Weighted clusters for a compass-type model on the dice lattice, K = (−1, −1)

Spins 1/2 with Pauli matrices σ = (X, Y, Z) sit on the infinite dice lattice (the dual of the tiling 3.6.3.6). Its 2D cell has three sites (A, B1, B2), and B1(0,1) is B1 shifted by (0,1) cells. Each cell's six bonds form two symmetry classes:
class 1, K₁ = −1: x-bonds A–B1, A–B1(0,1); z-bonds A–B2, A–B2(0,−1) (making one-dimensional strands)
class 2, K₂ = −1: y-bonds A–B1(1,0), A–B2(−1,0) (making three-site paths)
H = Σ K σᵞᵢσᵞⱼ counts each bond once. Here γ is the bond's own axis. Bound the ground-state energy per site, e.

Bounds are rounded outwards (lower ones down, upper ones up). Gaps and percentages come from the printed numbers.

Let k₁, k₂ be the means of ⟨σᵞσᵞ⟩ over each class. Then e = −(4/3)k₁ − (2/3)k₂. A symmetry that permutes the bonds' axes permutes X, Y and Z with them, by a rotation that includes time reversal if the permutation is odd. A site's half of its bonds splits by axis into anticommuting sums, with norms (1, 1, 1) at A and (1, 0.5) at B1. Their squares add, so e ≥ −(1/3)√(1² + 1² + 1²) − (2/3)√(1² + 0.5²) ≥ −1.3228.

Any state bounds e from above. These repeat a unit along the given cell vectors, perhaps with commuting or disjoint gates on top, so that interval arithmetic can evaluate them on the infinite lattice.
optimized unit | repeated by | e ≤
three unentangled spins | (1,0) (0,1) | −0.9428
three spins with 6 commuting gates exp(−iθSᶻSᶻ), one a bond, in local axes | (1,0) (0,1) | −1.0225
one 15-site cluster | (2,−3) (1,1) | −1.0010
one 12-site cluster joined by three 4-site gates | (2,0) (0,2) | −1.0282

For Anderson's cluster bound, spread one cell's total couplings, −4 for k₁ and −2 for k₂, over the matching terms in a cluster, to make an operator W. Averaged over its symmetry copies, ⟨W⟩ = 3e in the ground state, so e ≥ λ/3 for its lowest eigenvalue λ. The weights can be tuned, and other terms added with weights that cancel over equivalent places, since neither changes that average. These are six of 49 clusters tried with tuned weights, each the best trade-off of bound and simplicity in its size range, except IV, picked as a weaker contrast:
I, A with four of its six neighbours: A, B2(0,−1), B1, B1(1,0), B2(−1,0)
II, A with five of its six neighbours and one further site: A, B2(0,−1), B1, B1(1,0), B1(0,1), B2(−1,0), A(−1,1)
III, a class-1 bond with six of its seven neighbours and one further site: A, B1, B2(0,−1), A(0,−1), B2(−1,0), A(−1,0), B1(0,1), B1(1,0), A(−1,1)
IV, a class-1 square with six of its ten neighbours: A, B1, A(0,−1), B2(0,−1), A(−1,0), A(1,−1), B1(1,0), B2(−1,0), B1(1,−1), B2(−1,−1)
V, A with its six neighbours and four further sites: A, B1(1,0), B2(−1,0), B1, B2, B1(0,1), B2(0,−1), A(1,0), A(−1,0), A(1,−1), A(−1,1)
VI, A with its six neighbours and six further sites: A, B1(1,0), B2(−1,0), A(1,0), A(−1,0), A(1,−1), A(−1,1), B1(−1,1), B2(1,−1), B1, B2, B1(0,1), B2(0,−1)

The table has certified lower bounds on e, with the number of free weights in brackets. The gap is from a row's best bound to the best trial state's energy, relative to that energy's magnitude, 1.0282.
cluster | sites | bonds by class | equal weights | tuned weights | added pair terms | added four-site terms | gap | seconds
I | 5 | 2+2 | −1.1548 | none free | −1.1548 (1) | none free | 12% | <0.1
II | 7 | 4+3 | −1.1846 | −1.1103 (5) | −1.1103 (32) | not run | 8.0% | 0.1
III | 9 | 7+4 | −1.2240 | −1.1074 (9) | −1.0915 (67) | not run | 6.2% | 2
IV | 10 | 8+6 | −1.2356 | −1.1215 (2) | −1.1215 (8) | not run | 9.1% | 0.3
V | 11 | 8+6 | −1.2564 | −1.0881 (2) | −1.0782 (9) | not run | 4.9% | 0.9
VI | 13 | 12+6 | −1.1015 | −1.0720 (3) | −1.0698 (22) | not run | 4.0% | 31
On VI, tuned weights close 40% of the gap from −1.1015 and added pair terms 3.0%. The 9 sites of III beat the 10 of IV by 0.03.

Number the sites of VI from 1 to 13. Each row's terms share its weight evenly.
for | terms | equal weight | mean in a ground state of that W | tuned weight
k₁ | 1–10, 1–11, 1–12, 1–13 | −4/3 | 0.555 | −3.2
k₁ | 2–4, 2–6, 3–5, 3–7 | −4/3 | 0.551 | −0.5
k₁ | 4–9, 5–8, 6–9, 7–8 | −4/3 | 0.648 | −0.3
k₂ | 1–2, 1–3 | −2/3 | 0.434 | −1.3
k₂ | 4–11, 5–10, 6–13, 7–12 | −4/3 | 0.507 | −0.7
Equal weights let k₁ be 0.551 on 2–4 but 0.648 on the equivalent 4–9. Tuning gives these two terms the weights −0.13 and −0.075, and both means become 0.593 in a mixture of the tuned W's lowest states. With these rounded weights, interval Cholesky factorization proves W ≥ −3.2166, so e ≥ −1.0722. The table's −1.0720 comes from a separate certificate, with the weights tuned to seven decimals.

That optimum still tells apart operators that the lattice makes equivalent. Added terms equalize the set below, the best of up to four tried, using one of the 19 further free weights.
added terms | mean beforehand | weight
X₄X₆, Z₅Z₇ | 0.550 | 0.188
X₅X₇, Z₄Z₆ | 0.499 | −0.188
The five earlier weights are now −3.106, −0.773, −0.121, −1.365, −0.635. With this rounding, W ≥ −3.2094, so e ≥ −1.0698, a gain of 0.0024.

So −1.0698 ≤ e ≤ −1.0282, which is 0.0854 to 0.1270 below the unentangled state's −0.9428. Diagonalizing 12 sites with periods (2,−1) (0,2) gives an uncertified −1.0341.
uncertified mean | optimum of cluster VI | best trial state | difference × coefficient in e
k₁ | 0.5944 | 0.6368 | −0.0565
k₂ | 0.4158 | 0.2688 | 0.0980
The last column adds up to 0.0415, which differs from cluster VI's gap of 0.0416 owing to rounding.

Retuning cluster V, without added terms, at other values of K₂ gives these bounds, beside its uncertified means:
K₂ | e ≥ | k₁ | k₂
−1.75 | −1.3853 | 0.40 | 0.73
−1.5 | −1.2703 | 0.47 | 0.65
−1.25 | −1.1705 | 0.54 | 0.55
−0.75 | −1.0240 | 0.64 | 0.33
−0.5 | −0.9786 | 0.68 | 0.22
0 | −0.9429 | 0.71 | 0.00
Used as a trial state at another K₂, the original ground state has energy e + ((2/3)k₂)(K₂ + 1), which can't be below that row's bound. Since e ≤ −1.0282, K₂ = −0.5 gives k₂ ≥ (−0.9786 + 1.0282)/(1/3) ≥ 0.148 and K₂ = −1.75 gives k₂ ≤ (−1.3853 + 1.0282)/(−0.5) ≤ 0.715.